Raising a lower bound with cutting planes, one fixed square at a time: 6 electrons in 5 orbitals of piperidine

Piperidine (C₅H₁₁N, SMILES C1CCNCC1, with its heavy atoms numbered from the left). Bond lengths in Å: N–C5 1.45; C5–H14 1.09. We keep 6 electrons in 5 delocalized RHF/6-31G orbitals, named by their main parts, and freeze the other 42. Filled in the mean field: 1 = σ(N–C5) + σ(C5–H14), 2 = σ(N–C5) − σ(C5–H14), 3 = sp(N). Empty: 4 = σ*(N–C5) + σ*(C5–H14), 5 = σ*(N–C5) − σ*(C5–H14).

Let a_p and b_p remove an up and a down electron from orbital p, and E_pq = a_p†a_q + b_p†b_q. Then H = Σ h_pq E_pq + ½ Σ (pq|rs) (E_pq E_rs − δ_qr E_ps) is defined by these rounded integrals, with h_pq = h_qp and (pq|rs) = (qp|rs) = (rs|pq). Any others are set to zero. That can drop small repulsion integrals, apart from their mean field, which we add to h. With that and the rounding, this H is only a model of the active space. Energies are in millihartree.
h11 = −3355, h22 = −2676, h33 = −2665, h44 = −2188, h55 = −1958, h12 = −174, h13 = 9, h14 = −163, h15 = 68, h23 = −19, h24 = −69, h25 = −266, h34 = −43, h35 = −42, h45 = −250
(11|11) = 669, (11|22) = 480, (11|33) = 498, (11|44) = 574, (11|55) = 509, (22|22) = 586, (22|33) = 315, (22|44) = 484, (22|55) = 565, (33|33) = 674, (33|44) = 449, (33|55) = 327, (44|44) = 593, (44|55) = 491, (55|55) = 604
(12|12) = 98, (13|13) = 48, (14|14) = 93, (15|15) = 77, (23|23) = 12, (24|24) = 79, (25|25) = 109, (34|34) = 31, (45|45) = 75
(11|12) = 69, (11|13) = −13, (11|14) = 34, (11|15) = −36, (11|24) = 18, (11|25) = 81, (11|34) = 24, (11|35) = 20, (11|45) = 87, (22|12) = −72, (22|13) = −23, (22|14) = −35, (22|15) = −34, (22|24) = −20, (22|34) = 30, (22|35) = 10, (22|45) = −48, (33|12) = 100, (33|13) = 51, (33|14) = 100, (33|15) = 39, (33|23) = 19, (33|24) = 51, (33|25) = 66, (33|34) = −30, (33|45) = 99, (44|12) = 53, (44|13) = −27, (44|14) = 10, (44|15) = −28, (44|23) = −14, (44|24) = −36, (44|25) = 78, (44|34) = 22, (44|45) = 47, (55|12) = −69, (55|13) = −27, (55|14) = −45, (55|15) = −57, (55|34) = 30, (55|35) = 16, (55|45) = −31
(12|14) = 50, (12|15) = 28, (12|25) = 42, (12|45) = 66, (13|14) = 24, (13|15) = 19, (13|23) = 22, (13|24) = 17, (14|15) = 54, (14|24) = 47, (14|25) = 22, (14|34) = −24, (14|45) = 42, (15|24) = 46, (15|25) = −44, (15|34) = −17, (15|35) = −11, (23|24) = 11, (24|25) = −42, (24|34) = −19, (24|45) = 19, (25|45) = 50, (34|35) = 13, (34|45) = −10

E₀ is the lowest energy of this finite-basis H for 6 electrons with total spin 0. ⟨H⟩ is linear in the moments γ_pq = ⟨E_pq⟩ and Γ(pq|rs) = ⟨E_pq E_rs⟩ − δ_qr γ_ps, the spin-free one- and two-electron reduced density matrices (RDMs). As H is real, we can take the state to be real, with γ_pq = γ_qp and Γ(pq|rs) = Γ(rs|pq) = Γ(qp|sr). Minimizing ⟨H⟩ over all values of the moments that meet a chosen set of necessary conditions is a semidefinite program, and gives a lower bound (the variational 2-RDM method, or bootstrap).

Our operators are the excitations E_pq, the triplet excitations M_pq = √6 b_p†a_q, the singlet pairs S_pq = b_q a_p + b_p a_q, the triplet pairs T_pq = √6 a_q a_p, the hole pairs S† and T†, and c_p = √2 a_p and c†. The square roots only clear fractions. Averaging a state over all directions of its spin leaves γ and Γ unchanged, so we always do so, for trial states too. Then γ and Γ determine the averages of our operators' products, through ⟨a_p†a_q⟩ = γ_pq/2, ⟨a_p†b_r†b_s a_q⟩ = [2Γ(pq|rs) + Γ(ps|rq)]/6 and ⟨a_p†a_r†a_s a_q⟩ = [Γ(pq|rs) − Γ(ps|rq)]/6, and the same with a and b exchanged.

The N-representability conditions that we impose are:
- Sum rules, two for the number of electrons and one for the total spin: Σ γ_pp = 6, Σ_r Γ(pq|rr) = 5γ_pq and Σ_r Γ(pr|rq) = −γ_pq.
- The square O†O has ⟨O†O⟩ ≥ 0 for every real combination O of the operators in a chosen basis, so that their moment matrix ⟨A†B⟩ is positive semidefinite. It has a block for each type of operator, and the constant 1 counts as type E. Complete blocks give the P (S, T), Q (S†, T†) and G (E, M) conditions.

For a cubic operator O, the three-body terms cancel in the anticommutator {O†, O} = O†O + OO†, which we take as its square. So ⟨{O†, O}⟩ ≥ 0 is one more condition on the same moments (Erdahl). Cubic operators in the basis get blocks of their own, with entries ⟨{A†, B}⟩. The blocks Ec and Ma hold the products E_pq c_r (spin 1/2) and M_pq a_r (spin 3/2), and if complete they give the T2 condition. Sc and Ta hold S_pq c_r (spin 1/2) and T_pq a_r (spin 3/2), and give T1. Not all are independent, as S_pq c_r + S_qr c_p + S_rp c_q = 0.

This H is small enough to diagonalize, so we do that first. To make a trial state, we take the main kets of the exact lowest state, and optimize and round their amplitudes. This trial state, which we don't normalize, gives an upper bound. In its kets, pq creates the singlet pair a_p†b_q† + a_q†b_p†, and pp creates a_p†b_p†.
ψ = 1000|11 22 33⟩ − 64|11 33 55⟩ − 45|11 33 44⟩ − 43|22 33 44⟩ − 34|22 33 55⟩ + 27|11 33 45⟩ + 26|12 33 44⟩ − 26|22 33 45⟩ − 24|12 33 55⟩ + 22|12 33 45⟩ − 20|11 22 44⟩ − 15|13 22 44⟩ − 13|11 23 44⟩ − 8|11 22 45⟩ + 8|15 22 34⟩ + 8|33 44 55⟩ + 7|14 25 33⟩ − 6|13 22 55⟩ + 3|11 22 34⟩ + 2|11 44 55⟩ − 2|13 22 45⟩ + 2|13 44 55⟩ − 2|14 22 33⟩ + |11 23 55⟩ + |11 25 34⟩ + |12 35 44⟩ − |15 22 44⟩ − |15 33 44⟩ − |22 35 44⟩ + |23 44 55⟩
Its energy is U ≈ −10639.706, and its correlation energy, counted from its first ket, is 33. The orbitals hold 1.99, 1.98, 2.00, 0.02 and 0.02 electrons, each rounded separately. By the gap we mean U minus the lower bound, and by a gain or loss a rise or fall of the lower bound. We also use E₀ to judge our progress and decide when to stop.

We start with every linear and quadratic operator in the basis. The bound is then −10640.994.

Instead of enlarging the basis, we now add cutting planes: single conditions ⟨{O†, O}⟩ ≥ 0, in which O has up to 6 terms with fixed coefficients. The most violated cut on a few operators is the lowest eigenvector of their moment matrix at the minimizer. We also try 1 − θ times that matrix plus θ times the trial state's, which favours an O that nearly annihilates ψ. The eigenvectors are scaled and rounded to integers.

If the square averages to −v at the minimizer and to s in ψ, then moving the minimizer a fraction v/(v + s) of the way to ψ satisfies the cut. So its gain has the ceiling gap × v/(v + s). At each step we search the cubic operators for small sets that give a violated cut, and shortlist up to ten by cheap estimates that use ψ. We make their cuts for θ = 0, 0.5, 0.8 and 0.95, and discard any that the minimizer satisfies. We try the rest by solving again, and keep the best. Those that we show or work through are picked afterwards: the winner, and a random sample that favours cuts from the same set. Choices are made before rounding, and ties or very near ties are broken arbitrarily. Gains, losses and computed bounds follow from the rounded gaps, so a very small gain or loss shows as zero. Moments, matrix entries, weights and other diagnostics are each rounded from unrounded values, so they can disagree in the last digits, or show as zero when small. Numbers are computed in floating point unless they are called proved. Proved bounds are rounded outwards, and the windows between them come from the printed numbers, as do percentages. By the minimizer we mean the optimal moments, taken near their analytic centre if they aren't unique.

The dual solution is a certificate: it writes ⟨H⟩ as the bound plus nonnegative terms, such as weighted squares. A term's slack is its value in ψ, so the slacks add up to the gap and show where the bound, or ψ, falls short. In a tight certificate, an operator's square can therefore have a large weight only if the operator nearly annihilates ψ. A certificate's split into squares isn't unique, so squares that we quote in different places can come from different splits.

Step 1. The gap is 1.288. We try 14 cuts, and show 5.
Slack in each block or other part of the certificate, leaving out any that rounds to zero: E 0.69, M 0.17, S 0.03, S† 0.15, T† 0.25.
Terms with most slack, taking at most one from each block: the square of E12 + 0.92 E54 − 0.62 E55 + 1.03 + … with weight 112 has 0.50; the square of T14† + 0.5 T25† + 0.26 T15† + 0.21 T24† + … with weight 95 has 0.20.
The minimizer has Γ(44|44) = 0.0149 (0.0128 in ψ) and Γ(44|55) = 0.0079 (0.0050 in ψ). For A = M41a4, B = M42a5 and C = M52a4,
⟨{A†, A}⟩ = 3γ44 − Γ(11|44) − 2Γ(14|41) − 3Γ(44|44) = 0.0125
⟨{A†, B}⟩ = Γ(12|45) − Γ(15|42) = −0.02026, ⟨{B†, B}⟩ = 3γ44 − 2Γ(22|44) + Γ(22|55) − Γ(24|42) − Γ(25|52) − 2Γ(44|55) − Γ(45|54) = 0.02996
⟨{A†, C}⟩ = −2Γ(12|54) − Γ(14|52) = 0.0033, ⟨{B†, C}⟩ = −3Γ(45|45) = −0.0232, ⟨{C†, C}⟩ = 3γ55 + Γ(22|44) − 2Γ(22|55) − Γ(24|42) − Γ(25|52) − 2Γ(44|55) − Γ(45|54) = 0.0466
In ψ, these entries are 0.0156; −0.01882, 0.02795; 0.006, −0.01915, 0.049.
θ | O | ⟨{O†, O}⟩ | in ψ | ceiling | gain
0 | 4A + 3B + C | −0.083 | 0.032 | 0.93 | 0.423
0.8 | 5A + 4B + C | −0.12 | 0.040 | 0.97 | 0.438
0.8 | 6 M41a5 − 5 M51a5 + 4 M41a4 + 4 M51a4 + 4 M52a5 | −0.50 | 0.064 | 1.14 | 0.307
0.5 | 3 M42a5 + 2 M41a4 − 2 M51a5 + M52a4 | −0.076 | 0.021 | 1.01 | 0.372
0.8 | 5 M52a5 + 4 M51a4 − 2 M53a5 + M41a5 | −0.11 | 0.065 | 0.81 | 0.297
We keep the square of 5 M41a4 + 4 M42a5 + M52a4. Since M52a4 takes an electron from the nearly empty orbital 4, and its adjoint takes an electron from the nearly empty orbital 5, both nearly annihilate ψ, and its square averages to only 0.049 there.

Step 2. The gap is 0.850. We try 20 cuts, and show 9.
Slack by part: E 0.30, M 0.10, S 0.02, S† 0.11, T† 0.10, cuts 0.22.
The minimizer has Γ(44|55) = 0.0082 (0.0050 in ψ) and Γ(44|44) = 0.0139 (0.0128 in ψ). For A = M41a4, B = M42a5, C = M43a4 and D = M52a4,
⟨{A†, A}⟩ = 3γ44 − Γ(11|44) − 2Γ(14|41) − 3Γ(44|44) = 0.01656
⟨{A†, B}⟩ = Γ(12|45) − Γ(15|42) = −0.02001, ⟨{B†, B}⟩ = 3γ44 − 2Γ(22|44) + Γ(22|55) − Γ(24|42) − Γ(25|52) − 2Γ(44|55) − Γ(45|54) = 0.02933
⟨{A†, C}⟩ = −Γ(13|44) − 2Γ(14|43) = 0.0020, ⟨{B†, C}⟩ = Γ(23|54) − Γ(24|53) = 0.0028, ⟨{C†, C}⟩ = 3γ44 − Γ(33|44) − 2Γ(34|43) − 3Γ(44|44) = 0.0123
⟨{A†, D}⟩ = −2Γ(12|54) − Γ(14|52) = 0.0030, ⟨{B†, D}⟩ = −3Γ(45|45) = −0.0197, ⟨{C†, D}⟩ = −2Γ(23|45) − Γ(25|43) = 0.0024, ⟨{D†, D}⟩ = 3γ55 + Γ(22|44) − 2Γ(22|55) − Γ(24|42) − Γ(25|52) − 2Γ(44|55) − Γ(45|54) = 0.0444
In ψ, these entries are 0.01561; −0.018817, 0.02795; 0.00093, 0.00186, 0.0132; 0.0060, −0.01915, 0.0005, 0.049.
θ | O | ⟨{O†, O}⟩ | in ψ | ceiling | gain
0 | 5A + 5B − 2C + 2D | −0.076 | 0.074 | 0.43 | 0.067
0.5 | 7A + 6B − 2C + 2D | −0.12 | 0.073 | 0.53 | 0.177
0.8 | 8A + 7B − 2C + 2D | −0.13 | 0.080 | 0.53 | 0.194
0.95 | 5A + 4B − C + D | −0.035 | 0.029 | 0.46 | 0.165
0 | 9 M11a4 + 7 M12a5 − 3 M13a4 + 2 M21a5 | −0.18 | 0.11 | 0.53 | 0.087
0.95 | 10 M11a4 + 8 M12a5 − 4 M13a4 − 3 M31a4 + 2 M21a5 − 2 M32a5 | −0.37 | 0.10 | 0.67 | 0.176
0.8 | 3 M22a5 + M21a4 − M21a5 | −0.019 | 0.0058 | 0.65 | 0.064
0.8 | 7 M42a5 + 6 M41a4 − 3 M51a5 − 2 M43a4 + 2 M52a4 | −0.17 | 0.084 | 0.57 | 0.124
0 | 5 S45c2 − 3 S44c2 | −0.070 | 0.049 | 0.50 | 0.036
We keep the square of 8 M41a4 + 7 M42a5 − 2 M43a4 + 2 M52a4. Since M42a5 takes an electron from the nearly empty orbital 5, and its adjoint takes an electron from the nearly empty orbital 4, both nearly annihilate ψ, and its square averages to only 0.028 there.

Step 3. The gap is 0.656. We try 15 cuts, and show 6.
Terms with most slack: the square of M41a4 + 0.88 M42a5 − 0.25 M43a4 + 0.25 M52a4 with weight 132 has 0.17; the square of E25 + 0.99 E14 − 0.6 E55 + 1.06 + … with weight 139 has 0.12; the square of S33† + 0.58 S13† + 0.24 S11† + 0.17 S12† + … with weight 110 has 0.05.
The minimizer has Γ(22|55) = 0.0127 (0.0122 in ψ) and Γ(12|55) = 0.0099 (0.0093 in ψ; coefficient −138 in ⟨H⟩). For A = M22a5 and B = M21a5,
⟨{A†, A}⟩ = 3γ22 − 3Γ(22|22) − Γ(22|55) − 2Γ(25|52) = 0.0136
⟨{A†, B}⟩ = −3Γ(12|22) + Γ(12|55) − Γ(15|52) = 0.02432, ⟨{B†, B}⟩ = 3γ22 − 2Γ(11|22) + Γ(11|55) − Γ(12|21) − Γ(15|51) − 2Γ(22|55) − Γ(25|52) = 0.0395
In ψ, these entries are 0.0141; 0.0237, 0.0448.
θ | O | ⟨{O†, O}⟩ | in ψ | ceiling | gain
0 | 5A − 3B | −0.034 | 0.045 | 0.282 | 0.015
0.95 | 7A − 4B | −0.064 | 0.081 | 0.290 | 0.015
0.5 | 7 M22a5 + 5 M21a4 − 3 M44a5 + M12a5 + M31a5 − M32a5 | −0.13 | 0.028 | 0.54 | 0.044
0.8 | 7 M22a5 + 5 M21a4 − 3 M44a5 + M12a5 − M32a5 | −0.11 | 0.035 | 0.50 | 0.032
0.5 | 4 S45c2 − 2 S24c5 − 2 S44c2 + S44c1 | −0.057 | 0.020 | 0.49 | 0.040
0.8 | 2 S45c2 − S44c2 | −0.0082 | 0.0052 | 0.40 | 0.025
We keep the square of 7 M22a5 + 5 M21a4 − 3 M44a5 + M12a5 + M31a5 − M32a5.

Step 4. The gap is 0.612. We try 17 cuts, and show 6.
The minimizer has γ44 = 0.0190 (0.0175 in ψ) and Γ(45|54) = 0.0019 (0.0039 in ψ; coefficient 75 in ⟨H⟩). For A = S45c2, B = S25c4 and C = S44c2,
⟨{A†, A}⟩ = 4 − 2γ22 − 2γ44 − 2γ55 + Γ(22|44) + Γ(22|55) + 2Γ(44|55) + 2Γ(45|54) = 0.0165
⟨{A†, B}⟩ = −2 + γ22 + γ44 + γ55 − Γ(22|55) + Γ(24|42) − Γ(25|52) − Γ(44|55) − Γ(45|54) = −0.0070, ⟨{B†, B}⟩ = 4 − 2γ22 − 2γ44 − 2γ55 + Γ(22|44) + 2Γ(22|55) + 2Γ(25|52) + Γ(44|55) = 0.00436
⟨{A†, C}⟩ = −4γ45 + 2Γ(22|45) + 4Γ(44|45) = 0.0328, ⟨{B†, C}⟩ = 2γ45 − 2Γ(22|45) − 2Γ(24|52) − 2Γ(44|45) = −0.01546, ⟨{C†, C}⟩ = 8 − 4γ22 − 8γ44 + 4Γ(22|44) + 4Γ(44|44) = 0.0575
In ψ, these entries are 0.0175; −0.00724, 0.0035; 0.03237, −0.0142, 0.0646.
θ | O | ⟨{O†, O}⟩ | in ψ | ceiling | gain
0 | 3A − 2B − 2C | −0.037 | 0.015 | 0.44 | 0.020
0.8 | 2B + C − A | −0.0080 | 0.0035 | 0.43 | 0.016
0.95 | 13 M51a5 + 5 M41a4 − 4 M41a5 − M51a4 − M52a4 | −0.037 | 0.082 | 0.190 | 0.001
0.8 | 4 M51a5 − 3 M41a5 − 2 M51a4 − 2 M52a5 − M41a4 | −0.074 | 0.017 | 0.50 | 0.048
0.95 | 2 S45c2 − S44c2 | −0.0076 | 0.0052 | 0.36 | 0.013
0.95 | 13 S45c2 − 6 S44c2 + 2 S55c1 − S55c2 | −0.22 | 0.14 | 0.37 | 0.007
We keep the square of 4 M51a5 − 3 M41a5 − 2 M51a4 − 2 M52a5 − M41a4.

Step 5. The gap is 0.564. We try 18 cuts, and show 7.
The minimizer has Γ(12|45) = −0.0122 (−0.0113 in ψ; coefficient 132 in ⟨H⟩) and Γ(12|54) = −0.0007 (−0.0026 in ψ; coefficient 132 in ⟨H⟩). For A = M22a5, B = M21a4, C = M12a4, D = M13a4 and F = M32a4,
⟨{A†, A}⟩ = 3γ22 − 3Γ(22|22) − Γ(22|55) − 2Γ(25|52) = 0.01482
⟨{A†, B}⟩ = Γ(12|45) − Γ(15|42) = −0.01999, ⟨{B†, B}⟩ = 3γ22 − 2Γ(11|22) + Γ(11|44) − Γ(12|21) − Γ(14|41) − 2Γ(22|44) − Γ(24|42) = 0.032064
⟨{A†, C}⟩ = −2Γ(12|54) − Γ(14|52) = 0.00235, ⟨{B†, C}⟩ = −3Γ(12|12) = −0.01503, ⟨{C†, C}⟩ = 3γ11 − 2Γ(11|22) − 2Γ(11|44) − Γ(12|21) − Γ(14|41) + Γ(22|44) − Γ(24|42) = 0.0416
⟨{A†, D}⟩ = 0, ⟨{B†, D}⟩ = −3Γ(12|13) = 0.00305, ⟨{C†, D}⟩ = −2Γ(11|23) − Γ(12|31) + Γ(23|44) − Γ(24|43) = 0.0039, ⟨{D†, D}⟩ = 3γ11 − 2Γ(11|33) − 2Γ(11|44) − Γ(13|31) − Γ(14|41) + Γ(33|44) − Γ(34|43) = 0.0229
⟨{A†, F}⟩ = −2Γ(23|45) − Γ(25|43) = 0.002515, ⟨{B†, F}⟩ = −3Γ(12|32) = 0.00503, ⟨{C†, F}⟩ = 3γ13 − Γ(12|23) − 2Γ(13|22) − 2Γ(13|44) − Γ(14|43) = −0.00546, ⟨{D†, F}⟩ = −3Γ(13|23) = −0.0063, ⟨{F†, F}⟩ = 3γ33 − 2Γ(22|33) + Γ(22|44) − Γ(23|32) − Γ(24|42) − 2Γ(33|44) − Γ(34|43) = 0.0342
In ψ, these entries are 0.01411; −0.018817, 0.02889; 0.00600, −0.01596, 0.0453; 0, 0.00324, 0.0040, 0.0225; 0.00045, 0.00434, −0.0061, −0.0048, 0.0373.
θ | O | ⟨{O†, O}⟩ | in ψ | ceiling | gain
0 | 16A + 12B + 3C − 3D − 3F | −0.14 | 0.28 | 0.188 | 0.005
0.5 | 12A + 9B + 2C − 2D − 2F | −0.070 | 0.13 | 0.197 | 0.004
0.8 | 17A + 13B + 3C − 3D − 2F | −0.10 | 0.20 | 0.188 | 0.002
0.95 | 11 M22a5 + 9 M21a4 + 4 M54a5 + 2 M12a4 − 2 M13a4 − M32a4 | −0.043 | 0.081 | 0.196 | 0.002
0.5 | 6 M52a5 − 3 M42a4 − 3 M44a5 + 3 M51a4 − 3 M52a4 − 2 M53a5 | −0.061 | 0.072 | 0.259 | 0.006
0 | 11 S25c1 − 9 S24c1 + 5 S22c5 + 4 S13c5 − 4 S23c5 − 2 S11c4 | −0.21 | 0.14 | 0.34 | 0.015
0.5 | 14 S25c4 − 11 S45c1 − 8 S55c2 + 6 S44c2 + 3 S45c3 | −0.19 | 0.11 | 0.36 | 0.004
We keep the square of 11 S25c1 − 9 S24c1 + 5 S22c5 + 4 S13c5 − 4 S23c5 − 2 S11c4.

Step 6. The gap is 0.549. We try 15 cuts, and show 6.
The minimizer has Γ(12|45) = −0.0121 (−0.0113 in ψ; coefficient 132 in ⟨H⟩) and Γ(44|55) = 0.0072 (0.0050 in ψ). For A = M42a5, B = M51a5, C = M41a4, D = M52a4 and F = M53a5,
⟨{A†, A}⟩ = 3γ44 − 2Γ(22|44) + Γ(22|55) − Γ(24|42) − Γ(25|52) − 2Γ(44|55) − Γ(45|54) = 0.03018
⟨{A†, B}⟩ = −2Γ(12|45) − Γ(15|42) = 0.01660, ⟨{B†, B}⟩ = 3γ55 − Γ(11|55) − 2Γ(15|51) − 3Γ(55|55) = 0.0115
⟨{A†, C}⟩ = Γ(12|45) − Γ(15|42) = −0.01983, ⟨{B†, C}⟩ = −Γ(44|55) − 2Γ(45|54) = −0.01269, ⟨{C†, C}⟩ = 3γ44 − Γ(11|44) − 2Γ(14|41) − 3Γ(44|44) = 0.0160
⟨{A†, D}⟩ = −3Γ(45|45) = −0.0174, ⟨{B†, D}⟩ = Γ(12|54) − Γ(14|52) = 0.0002, ⟨{C†, D}⟩ = −2Γ(12|54) − Γ(14|52) = 0.0026, ⟨{D†, D}⟩ = 3γ55 + Γ(22|44) − 2Γ(22|55) − Γ(24|42) − Γ(25|52) − 2Γ(44|55) − Γ(45|54) = 0.0450
⟨{A†, F}⟩ = −2Γ(23|54) − Γ(24|53) = −0.0044, ⟨{B†, F}⟩ = −Γ(13|55) − 2Γ(15|53) = −0.0016, ⟨{C†, F}⟩ = 0, ⟨{D†, F}⟩ = Γ(23|45) − Γ(25|43) = −0.0027, ⟨{F†, F}⟩ = 3γ55 − Γ(33|55) − 2Γ(35|53) − 3Γ(55|55) = 0.014
In ψ, these entries are 0.02795; 0.01498, 0.0114; −0.01882, −0.01279, 0.0156; −0.0191, −0.0017, 0.0060, 0.0489; −0.0031, −0.0010, 0, −0.0017, 0.014.
θ | O | ⟨{O†, O}⟩ | in ψ | ceiling | gain
0 | 8A − 6B + 5C + 3D + 2F | −0.11 | 0.14 | 0.242 | 0.009
0.5 | 8A + 5C − 5B + 3D + 2F | −0.10 | 0.11 | 0.261 | 0.011
0.5 | 6 M51a5 − 5 M42a5 − 3 M44a5 + 2 M11a2 − 2 M52a4 | −0.056 | 0.060 | 0.265 | 0.005
0.5 | 11 M11a5 − 5 M12a5 − 5 M21a4 + 4 M22a4 − 2 M31a5 | −0.14 | 0.072 | 0.36 | 0.004
0.5 | 8 M22a4 − 8 M22a5 − 6 M21a4 − 5 M12a4 + 3 M32a5 − 2 M31a5 | −0.19 | 0.15 | 0.31 | 0.016
0.5 | 8 M42a5 + 5 M41a4 − 5 M51a5 + 4 M44a5 + 3 M52a4 + 2 M53a5 | −0.19 | 0.12 | 0.34 | 0.014
We keep the square of 8 M22a4 − 8 M22a5 − 6 M21a4 − 5 M12a4 + 3 M32a5 − 2 M31a5.

Step 7. The gap is 0.533. We try 15 cuts, and show 7.
The minimizer has Γ(44|44) = 0.0139 (0.0128 in ψ) and Γ(24|45) = −0.00018 (0.00013 in ψ; coefficient 38 in ⟨H⟩). For A = M52a5, B = M42a4, C = M44a5, D = M52a4, F = M51a4 and G = M53a5,
⟨{A†, A}⟩ = 3γ55 − Γ(22|55) − 2Γ(25|52) − 3Γ(55|55) = 0.014769
⟨{A†, B}⟩ = −Γ(44|55) − 2Γ(45|54) = −0.012527, ⟨{B†, B}⟩ = 3γ44 − Γ(22|44) − 2Γ(24|42) − 3Γ(44|44) = 0.01285
⟨{A†, C}⟩ = −2Γ(24|45) − Γ(25|44) = 0.000724, ⟨{B†, C}⟩ = 2Γ(24|45) + Γ(25|44) = −0.000724, ⟨{C†, C}⟩ = 3γ44 − 3Γ(44|44) − Γ(44|55) − 2Γ(45|54) = 0.00178
⟨{A†, D}⟩ = Γ(22|45) − Γ(24|52) − 3Γ(45|55) = 0.024884, ⟨{B†, D}⟩ = 3γ45 − 2Γ(22|45) − Γ(24|52) − 3Γ(44|45) = −0.023356, ⟨{C†, D}⟩ = 3Γ(25|45) = −0.00081, ⟨{D†, D}⟩ = 3γ55 + Γ(22|44) − 2Γ(22|55) − Γ(24|42) − Γ(25|52) − 2Γ(44|55) − Γ(45|54) = 0.0457
⟨{A†, F}⟩ = Γ(12|45) − Γ(15|42) = −0.019754, ⟨{B†, F}⟩ = −2Γ(12|45) − Γ(15|42) = 0.01593, ⟨{C†, F}⟩ = 3Γ(15|45) = 0.000635, ⟨{D†, F}⟩ = Γ(12|44) − 2Γ(12|55) − Γ(14|42) − Γ(15|52) = −0.030478, ⟨{F†, F}⟩ = 3γ55 + Γ(11|44) − 2Γ(11|55) − Γ(14|41) − Γ(15|51) − 2Γ(44|55) − Γ(45|54) = 0.0344
⟨{A†, G}⟩ = −Γ(23|55) − 2Γ(25|53) = −0.000285, ⟨{B†, G}⟩ = 0, ⟨{C†, G}⟩ = −2Γ(34|45) − Γ(35|44) = −0.00067, ⟨{D†, G}⟩ = Γ(23|45) − Γ(25|43) = −0.00263, ⟨{F†, G}⟩ = Γ(13|45) − Γ(15|43) = 0.00794, ⟨{G†, G}⟩ = 3γ55 − Γ(33|55) − 2Γ(35|53) − 3Γ(55|55) = 0.0144
In ψ, these entries are 0.01539; −0.01279, 0.0124; −0.00026, 0.00026, 0.0014; 0.02527, −0.0233, −0.0003, 0.0489; −0.01882, 0.0150, 0.0005, −0.0286, 0.0321; −0.0006, 0, 0.0003, −0.0017, 0.0073, 0.0143.
θ | O | ⟨{O†, O}⟩ | in ψ | ceiling | gain
0 | 3A − 2B − 2C − 2D + F − G | −0.023 | 0.025 | 0.255 | 0.005
0.5 | 5A − 3B − 3C − 3D + 2F − G | −0.053 | 0.054 | 0.264 | 0.005
0.8 | 6A − 3D − 2B − 2C + 2F − G | −0.043 | 0.051 | 0.244 | 0.006
0.95 | 7 M41a4 + 6 M42a5 + 3 M42a4 + 3 M52a4 + 2 M44a5 + 2 M53a5 | −0.071 | 0.057 | 0.30 | 0.011
0.8 | 8 M41a4 + 7 M42a5 + 3 M44a5 + 2 M52a4 + 2 M53a5 | −0.066 | 0.072 | 0.255 | 0.006
0 | 4 M44a5 + 4 M52a4 − 4 M52a5 + 3 M42a4 − M53a4 + M53a5 | −0.055 | 0.10 | 0.189 | 0.003
0.8 | 6 M52a5 − 2 M44a5 + 2 M51a4 − 2 M52a4 − M53a5 | −0.024 | 0.040 | 0.200 | 0.004
We keep the square of 7 M41a4 + 6 M42a5 + 3 M42a4 + 3 M52a4 + 2 M44a5 + 2 M53a5.

Step 8. The gap is 0.522. We try 17 cuts, and show 4.
The minimizer has Γ(11|44) = 0.0214 (0.0194 in ψ) and Γ(12|45) = −0.0119 (−0.0113 in ψ; coefficient 132 in ⟨H⟩). For A = M11a4, B = M12a5, C = M13a4, D = M13a5, F = M21a4 and G = M23a4,
⟨{A†, A}⟩ = 3γ11 − 3Γ(11|11) − Γ(11|44) − 2Γ(14|41) = 0.015406
⟨{A†, B}⟩ = Γ(12|45) − Γ(15|42) = −0.01973, ⟨{B†, B}⟩ = 3γ11 − 2Γ(11|22) − 2Γ(11|55) − Γ(12|21) − Γ(15|51) + Γ(22|55) − Γ(25|52) = 0.03078
⟨{A†, C}⟩ = −3Γ(11|13) + Γ(13|44) − Γ(14|43) = 0.00478, ⟨{B†, C}⟩ = Γ(23|54) − Γ(24|53) = 0.00197, ⟨{C†, C}⟩ = 3γ11 − 2Γ(11|33) − 2Γ(11|44) − Γ(13|31) − Γ(14|41) + Γ(33|44) − Γ(34|43) = 0.0224
⟨{A†, D}⟩ = Γ(13|45) − Γ(15|43) = 0.00802, ⟨{B†, D}⟩ = −2Γ(11|23) − Γ(12|31) + Γ(23|55) − Γ(25|53) = −0.00678, ⟨{C†, D}⟩ = −2Γ(11|45) − Γ(14|51) + Γ(33|45) − Γ(34|53) = 0.0110, ⟨{D†, D}⟩ = 3γ11 − 2Γ(11|33) − 2Γ(11|55) − Γ(13|31) − Γ(15|51) + Γ(33|55) − Γ(35|53) = 0.0216
⟨{A†, F}⟩ = 3γ12 − 3Γ(11|12) − 2Γ(12|44) − Γ(14|42) = 0.00714, ⟨{B†, F}⟩ = 0, ⟨{C†, F}⟩ = −3Γ(12|13) = 0.0034, ⟨{D†, F}⟩ = 0, ⟨{F†, F}⟩ = 3γ22 − 2Γ(11|22) + Γ(11|44) − Γ(12|21) − Γ(14|41) − 2Γ(22|44) − Γ(24|42) = 0.0320
⟨{A†, G}⟩ = −Γ(11|23) − 2Γ(12|31) = 0.00192, ⟨{B†, G}⟩ = 0, ⟨{C†, G}⟩ = 3γ12 − 2Γ(12|33) − 2Γ(12|44) − Γ(13|32) − Γ(14|42) = 0.0139, ⟨{D†, G}⟩ = −2Γ(12|45) − Γ(15|42) = 0.0159, ⟨{F†, G}⟩ = −Γ(12|23) − 2Γ(13|22) + Γ(13|44) − Γ(14|43) = 0.0008, ⟨{G†, G}⟩ = 3γ22 − 2Γ(22|33) − 2Γ(22|44) − Γ(23|32) − Γ(24|42) + Γ(33|44) − Γ(34|43) = 0.0255
In ψ, these entries are 0.01585; −0.01882, 0.02828; 0.00482, 0.00186, 0.0225; 0.00731, −0.00545, 0.0101, 0.0197; 0.00604, 0, 0.0032, 0, 0.0289; 0.00259, 0, 0.0123, 0.0150, 0.0002, 0.0226.
θ | O | ⟨{O†, O}⟩ | in ψ | ceiling | gain
0 | 11A + 7B − 3C − 2D − 2F + 2G | −0.067 | 0.066 | 0.263 | 0.006
0.95 | 17A + 11B − 4C − 3D − 3F + 2G | −0.13 | 0.15 | 0.242 | 0.004
0.8 | 6 M22a5 − 4 M21a5 + 2 M21a2 − M11a5 | −0.011 | 0.074 | 0.068 | 0.000
0.5 | 9 S45c2 − 8 S44c2 + 7 S55c2 − 4 S55c1 + 2 S44c3 − 2 S45c3 | −0.14 | 0.12 | 0.281 | 0.004
We keep the square of 11 M11a4 + 7 M12a5 − 3 M13a4 − 2 M13a5 − 2 M21a4 + 2 M23a4.

Step 9. The gap is 0.516. We try 19 cuts, and show 5.
The minimizer has Γ(12|55) = 0.0097 (0.0093 in ψ; coefficient −138 in ⟨H⟩) and Γ(22|55) = 0.0128 (0.0122 in ψ). For A = M21a5, B = M22a5 and C = M11a5,
⟨{A†, A}⟩ = 3γ22 − 2Γ(11|22) + Γ(11|55) − Γ(12|21) − Γ(15|51) − 2Γ(22|55) − Γ(25|52) = 0.0417
⟨{A†, B}⟩ = −3Γ(12|22) + Γ(12|55) − Γ(15|52) = 0.02443, ⟨{B†, B}⟩ = 3γ22 − 3Γ(22|22) − Γ(22|55) − 2Γ(25|52) = 0.0144
⟨{A†, C}⟩ = 3γ12 − 3Γ(11|12) − 2Γ(12|55) − Γ(15|52) = −0.02165, ⟨{B†, C}⟩ = −Γ(11|22) − 2Γ(12|21) = −0.0116, ⟨{C†, C}⟩ = 3γ11 − 3Γ(11|11) − Γ(11|55) − 2Γ(15|51) = 0.0122
In ψ, these entries are 0.0448; 0.02369, 0.0141; −0.0204, −0.0113, 0.0117.
θ | O | ⟨{O†, O}⟩ | in ψ | ceiling | gain
0 | 4A − 4B + 3C | −0.016 | 0.071 | 0.095 | 0.001
0.5 | 5B − 4A − 2C | −0.016 | 0.068 | 0.098 | 0.001
0.95 | 6 M22a5 + 2 M21a4 − 2 M21a5 + M21a2 | −0.0012 | 0.024 | 0.025 | 0.000
0 | 4 M21a5 − 4 M22a5 + 3 M11a5 − 2 M21a2 | −0.029 | 0.074 | 0.145 | 0.002
0.5 | 9 M11a5 + 6 M21a5 − 3 M21a2 − 3 M32a5 − 2 M22a5 + 2 M32a4 | −0.11 | 0.12 | 0.247 | 0.007
We keep the square of 9 M11a5 + 6 M21a5 − 3 M21a2 − 3 M32a5 − 2 M22a5 + 2 M32a4.

With 9 cuts, the bound is −10640.215 and the gap is 0.509. We stop here, because our limited search finds no candidate that gains much, though a wider one might. These are the cuts' weights in the final certificate, and what each is now worth:
step | gain when added | weight now | loss if removed now
1 | 0.438 | 0 | 0.000
2 | 0.194 | 0.61 | 0.023
3 | 0.044 | 0.76 | 0.064
4 | 0.048 | 1.3 | 0.037
5 | 0.015 | 0.18 | 0.030
6 | 0.016 | 0.061 | 0.001
7 | 0.011 | 0.41 | 0.017
8 | 0.006 | 0.20 | 0.008
9 | 0.007 | 0.13 | 0.007
Putting the cuts' terms into the basis instead (32 more operators), so that the solver can choose the coefficients, leaves a gap of 0.320.

Completing every cubic block would leave a gap of 0.031.

The sum-of-squares certificate for the conditions that we chose, rounded to rational numbers and verified in exact arithmetic, proves E₀ ≥ −10640.215.

With the trial state, we have proved −10640.215 ≤ E₀ ≤ −10639.706, a window of 0.509, or 1.5% of ψ's correlation energy. Our earlier diagonalization gave E₀ ≈ −10639.737, so the lower bound is off by 0.478 and the upper by 0.031.